The critical coupling of a confined well in three dimensions

A particle in three dimensions is kept in r < 1, with ∂ψ/∂n = −2ψ at r = 1. It has H = p² − λv, with ħ = 1 and v = (1 − r)²/r. Enclose the coupling λ₁ above which it has a negative level.

Bounds are rounded outwards (lower ones down, upper ones up), and β is rounded up. Gaps and percentages come from the rounded numbers as printed.

The lowest state f is radial. Here ∇²f = f″ + 2f′/r, with weight r². The wall sets f′(1) = −2f(1). Let G invert f ↦ −∇²f; here Grⁿ = ((n + 4)/2 − rⁿ⁺²)/((n + 2)(n + 3)). Then 1/λ₁ is the top eigenvalue of the positive Birman–Schwinger operator K = Gv. The trace of K is (Gv)(0) = 3/4 − 2/3 + 5/24 = 7/24, so λ₁ ≥ 24/7 > 3.42.

For f > 0 and g = Kf, −∇²g = vf, so Barta's inequality and the Rayleigh quotient of g give inf f/g ≤ λ₁ ≤ ∫vfg/∫vg². Integrals use ∫rⁿ = 1/(n + 3) with the weight.

With f = 2 − r², vf = 2/r − 4 + r + 2r² − r³ and g = (1/120)h, where h = 67 − 120r + 80r² − 10r³ − 12r⁴ + 4r⁵.
  (67 − 120r + 80r² − 10r³ − 12r⁴ + 4r⁵)(f/g − 7/2) = 11/2 + 420r − 400r² + 35r³ + 42r⁴ − 14r⁵ = r(1 − r)[14r(r − 1)² + (337 − 77r)] + 83r + 11/2 ≥ 0
  ∫vfh = 67 − 508/3 + 707/4 − 326/5 − 211/6 + 326/7 − 16 − 10/9 + 2 − 4/11 = 71333/13860
  ∫vh² = 4489/2 − 25058/3 + 61769/4 − 17372 + 12232 − 33108/7 + 195/2 + 2752/3 − 2238/5 + 656/11 + 68/3 − 128/13 + 8/7 = 6318439/60060
So λ₁ ≥ 7/2 = 3.5 and λ₁ ≤ 120·(71333/13860)/(6318439/60060) < 5.88.

By the trace, K's other eigenvalues are at most 7/24 − 6318439/37093160 ≤ 0.13 = β. This f has ∫vf² = 2 − 8/3 + 8/5 − 1/2 − 2/7 + 1/8 = 229/840, and Temple's inequality for K gives λ₁ ≥ (∫vfg − β∫vf²)/(∫vg² − β∫vfg) = (71333/1663200 − 0.13·(229/840))/(6318439/864864000 − 0.13·(71333/1663200)) > 4.30.

So 4.30 ≤ λ₁ ≤ 5.88, a gap of 28% of λ₁ itself. Numerically (uncertified) λ₁ ≈ 5.739. On the same scale the lower bounds 3.42, 3.50 and 4.30 miss it by 40%, 39% and 25%, and the upper by 2.5%.